Four pairs in 8 levels with a shell gap, with a coupling of finite range in energy

A grain has 8 twofold levels at ε₁, …, ε₈ = 0, 1, 2, 3, 6, 7, 8, 9. With b_i† creating a pair in level i and n_i = b_i†b_i = 0 or 1, H = Σ 2ε_i n_i − Σ G_ij b_i†b_j, where G_ij = 0.6 for |i − j| ≤ 4 and 0 beyond. Bound the lowest energy E of 8 electrons that are all paired (70 states).

Bounds are rounded outwards (lower ones down, upper ones up). Gaps come from the printed numbers.

The best single filling of four levels gives E ≤ 12 − 2.4 = 9.6. Second-order perturbation theory lowers that by 0.6²/6 + 0.6²/8 + 0.6²/8 + 0.6²/10 + … (10 terms) ≈ 0.378, to 9.222, which the bounds below show to be over E. ⟨H⟩ is linear in the positive matrix P_ij = ⟨b_i†b_j⟩ of trace 4, and a single pair's energies are ≥ −1.10, 1.34, 3.44, 5.52, …, so E ≥ 4·(−1.10) = −4.40. Yang's cap of 4·5/8 = 5/2 on P's eigenvalues gives E ≥ (5/2)·(−1.10) + (3/2)·1.34 ≥ −0.74.

Projected BCS gives E ≤ 9.123 and diagonalization gives E ≤ 9.081, a gain of 0.519 on the single filling, and gaps are shares of that. Minimizing ⟨H⟩ under more and more conditions that every state obeys (⪰ 0 marks a Gram matrix) gives lower bounds:
(1) P ⪰ 0, ⟨n_i⟩ ≤ 1 and Σ⟨n_i⟩ = 4 (36 moments, 20 ms): E ≥ 1.077, gap 1542%. This optimum has |P(1,2)| = 1.00, above √((1 − ⟨n₁⟩)(1 − ⟨n₂⟩)) = √((1 − 1.00)(1 − 1.00)), which (2) forbids.
(2) Holes, ⟨b_i b_j†⟩ ⪰ 0 (36 moments, 30 ms): E ≥ 9.056, gap 4.8%.
(3) Positive density matrices for all 28 sets of two levels (64 moments, 0.1 s): E ≥ 9.056, no gain to these digits.
(4) ⟨n_i n_j⟩ ⪰ 0 and Σ_j ⟨n_i n_j⟩ = 4⟨n_i⟩ (64 moments, 0.1 s): E ≥ 9.057, gap 4.6%.
(5) The 16 matrices ⟨m b_i†b_j + (1 − m) b_j b_i†⟩ ⪰ 0, with m = n_k or 1 − n_k and i, j ≠ k (64 moments, 0.1 s): E ≥ 9.061, gap 3.9%.
(6) Both halves of (5) separately, with Σ_(k≠i,j) ⟨n_k b_i†b_j⟩ = 3 P_ij for i ≠ j (232 moments, 0.2 s): E ≥ 9.069, gap 2.3%.
At (5), dropping (2) gives 9.053, (3) gives 9.056 and (4) gives 9.060.

Some of the moments at some of these optima (uncertified), beside the trial states':
optimum | (1) | (2) | (4) | (6) | projected BCS | diagonalization
⟨n₁⟩ | 1.00 | 0.99 | 0.99 | 0.99 | 1.00 | 1.00
⟨n₂⟩ | 1.00 | 0.99 | 0.99 | 0.99 | 0.99 | 0.99
⟨n₃⟩ | 1.00 | 0.97 | 0.98 | 0.98 | 0.98 | 0.98
⟨n₄⟩ | 0.85 | 0.95 | 0.96 | 0.96 | 0.96 | 0.96
⟨n₅⟩ | 0.09 | 0.05 | 0.04 | 0.04 | 0.04 | 0.04
⟨n₆⟩ | 0.04 | 0.03 | 0.02 | 0.02 | 0.02 | 0.02
⟨n₇⟩ | 0.01 | 0.01 | 0.01 | 0.01 | 0.01 | 0.01
⟨n₈⟩ | 0.004 | 0.01 | 0.01 | 0.005 | 0.003 | 0.005
P(4,1) | 0.92 | 0.01 | 0.01 | 0.01 | 0.01 | 0.01
P(4,3) | 0.92 | 0.03 | 0.03 | 0.03 | 0.03 | 0.03
P(4,5) | 0.28 | 0.15 | 0.14 | 0.14 | 0.15 | 0.14
P(4,6) | 0.18 | 0.11 | 0.11 | 0.11 | 0.11 | 0.10
P(4,8) | 0.06 | 0.07 | 0.07 | 0.07 | 0.04 | 0.06
P's top eigenvalue | 4.00 | 1.11 | 1.11 | 1.10 | 1.09 | 1.09

So E is 9.069 to 9.081, with the lower bound from step (6), whose own certificate isn't printed. Other sectors are bounded by separate runs of step (6) and of the trial states. With levels 4 and 5 blocked by single electrons (energy 3 + 6) and three pairs in the rest, the total is 13.095 to 13.096. Breaking that pair changes the energy by 4.014 to 4.027, against 3 without interaction. With levels 3 and 5 blocked by single electrons (energy 2 + 6) and three pairs in the rest, the total is 14.039 to 14.040. Breaking that pair changes the energy by 4.958 to 4.971, against 4 without interaction.